The hyperfine ground state of a vacancy with 30 nuclei

A spin 1, S₁, has H = Σ A S₁·I (model values, MHz) with 6 × ¹⁴N (I = 1, A = 30), 6 × ¹¹B (I = 3/2, A = 24), 3 × ¹¹B (I = 3/2, A = 12), 6 × ¹¹B (I = 3/2, A = 10), 3 × ¹⁴N (I = 1, A = 8), 3 × ¹⁴N (I = 1, A = 2) and 3 × ¹⁴N (I = 1, A = −6). Bound the lowest energy E₀.

Bounds are rounded outwards (lower ones down, upper ones up), term by term in the sums for δ and for the coupled state. Errors come from the printed bounds.

E₀ is at least the sum of the minima of H's parts, and for spins a ≤ b a dot product lies between −a(b+1) and ab. Nucleus by nucleus, E₀ ≥ −6×30×1×(1 + 1) − 6×24×1×(3/2 + 1) − 3×12×1×(3/2 + 1) − 6×10×1×(3/2 + 1) − 3×8×1×(1 + 1) − 3×2×1×(1 + 1) − 3×6×1×1 = −1038.

Call the groups' total spins S₂ to S₈. A star of bonds has no sign problem, so by Perron–Frobenius the ground state has each at its largest size, K = 6×1 = 6 for S₂, 6×3/2 = 9 for S₃, 3×3/2 = 9/2 for S₄, 6×3/2 = 9 for S₅, 3×1 = 3 for S₆, 3×1 = 3 for S₇ and 3×1 = 3 for S₈. Lieb–Mattis gives its total spin, S = |6 + 9 + 9/2 + 9 + 3 + 3 − 3 − 1| = 61/2. The collinear state gives E₀ ≤ −1×(30×6 + 24×9 + 12×9/2 + 10×9 + 8×3 + 2×3 + 6×3) = −588, and group by group E₀ ≥ −30×1×(6 + 1) − 24×1×(9 + 1) − 12×1×(9/2 + 1) − 10×1×(9 + 1) − 8×1×(3 + 1) − 2×1×(3 + 1) − 6×1×3 = −674.

Slice the couplings into nested layers, each with one coupling to a sum of spins S(…):
  6 S₁·S₂ ≥ −6×1×(6 + 1) = −42
  12 S₁·S(2,3) ≥ −12×1×(15 + 1) = −192
  2 S₁·S(2,3,4) ≥ −2×1×(39/2 + 1) = −41
  2 S₁·S(2,3,4,5) ≥ −2×1×(57/2 + 1) = −59
  6 S₁·S(2…6) ≥ −6×1×(63/2 + 1) = −195
  2 S₁·S(2…7) ≥ −2×1×(69/2 + 1) = −71
  −6 S₁·S₈ ≥ −6×1×3 = −18
So E₀ ≥ −618.

The negative couplings give at least −18, and the positive ones can be treated better. Split S₁ into 2 spins 1/2, and minimize each alone. For spin 1/2 and A > 0 the ground state has every group up and the central spin down, mixed with single flip-flops. Its energy is −ΣAK/2 − δ, where the secular equation reads δ = Σ A²K/(2ΣAK + 2δ − A). Here 2ΣAK = 1140 and A²K = 30²×6 = 5400, 24²×9 = 5184, 12²×9/2 = 648, 10²×9 = 900, 8²×3 = 192, 2²×3 = 12. The right side falls with δ, so upper and lower bounds alternate, starting from half the largest A:
  δ ≤ 15 gives δ ≥ 5400/1140 + 5184/1146 + 648/1158 + 900/1160 + 192/1162 + 12/1168 ≥ 4.73 + 4.52 + 0.55 + 0.77 + 0.16 + 0.01 = 10.74
  δ ≥ 10.74 gives δ ≤ 5400/1131.48 + 5184/1137.48 + 648/1149.48 + 900/1151.48 + 192/1153.48 + 12/1159.48 ≤ 4.78 + 4.56 + 0.57 + 0.79 + 0.17 + 0.02 = 10.89
  δ ≤ 10.89 gives δ ≥ 5400/1131.78 + 5184/1137.78 + 648/1149.78 + 900/1151.78 + 192/1153.78 + 12/1159.78 ≥ 4.771 + 4.556 + 0.563 + 0.781 + 0.166 + 0.01 = 10.847
  δ ≥ 10.847 gives δ ≤ 5400/1131.694 + 5184/1137.694 + 648/1149.694 + 900/1151.694 + 192/1153.694 + 12/1159.694 ≤ 4.772 + 4.557 + 0.564 + 0.782 + 0.167 + 0.011 = 10.853
So E₀ ≥ −18 − 2×(1140/4 + 10.853) = −609.706.

From above, couple spins of sizes a and b to c (a ⊗ b → c), step by step. In a coupled state Sᵢ acts as gᵢS(X) (projection theorem), with g = 1 at first. Joining X to Y adds the energy G times the product S(X)·S(Y), where G = Σ A gᵢgⱼ over the bonds between them:
  Align S(2,3,4,5) to 57/2: g = 3/19 for spin 9/2, 4/19 for spin 6 and 6/19 for spin 9.
  S₁ with S(2,3,4,5), 1 ⊗ 57/2 → 55/2: product (783.75 − 2 − 840.75)/2 = −29.5, G = 30×(4/19) + 24×(6/19) + 12×(3/19) + 10×(6/19) = 360/19, energy −10620/19; g scales by (2 − 29.5)/783.75 = −2/57 and 59/57.
  S(1…5) with S₆, 55/2 ⊗ 3 → 61/2: product (960.75 − 783.75 − 12)/2 = 82.5, G = 8×(−2/57) = −16/57, energy −440/19; g scales by (783.75 + 82.5)/960.75 = 55/61 and 6/61.
  S(1…6) with S₈, 61/2 ⊗ 3 → 55/2: product (783.75 − 960.75 − 12)/2 = −94.5, G = −6×(−110/3477) = 220/1159, energy < −17.937; g scales by (960.75 − 94.5)/783.75 = 21/19 and −2/19.
  S(1…6,8) with S₇, 55/2 ⊗ 3 → 61/2: product (960.75 − 783.75 − 12)/2 = 82.5, G = 2×(−770/22021) < −0.06993, energy < −5.769.
So E₀ ≤ −10620/19 − 440/19 − 17.937 − 5.769 < −605.81, with S = 61/2.

Diagonalizing 5619 states certifies −609.54 ≤ E₀ ≤ −609.53 MHz. Measured from the upper end, and relative to the 21.53 that it gains below the collinear state, the errors are 1990% for nuclei, 299% for groups, 39% for layers, 0.82% for δ and 17% for the coupled state. At total Sᶻ = 61/2, ⟨Sᶻ⟩ ≈ −0.959 for S₁, 5.958 for S₂, 8.949 for S₃, 4.485 for S₄, 8.974 for S₅, 2.993 for S₆, 2.999 for S₇ and −2.899 for S₈.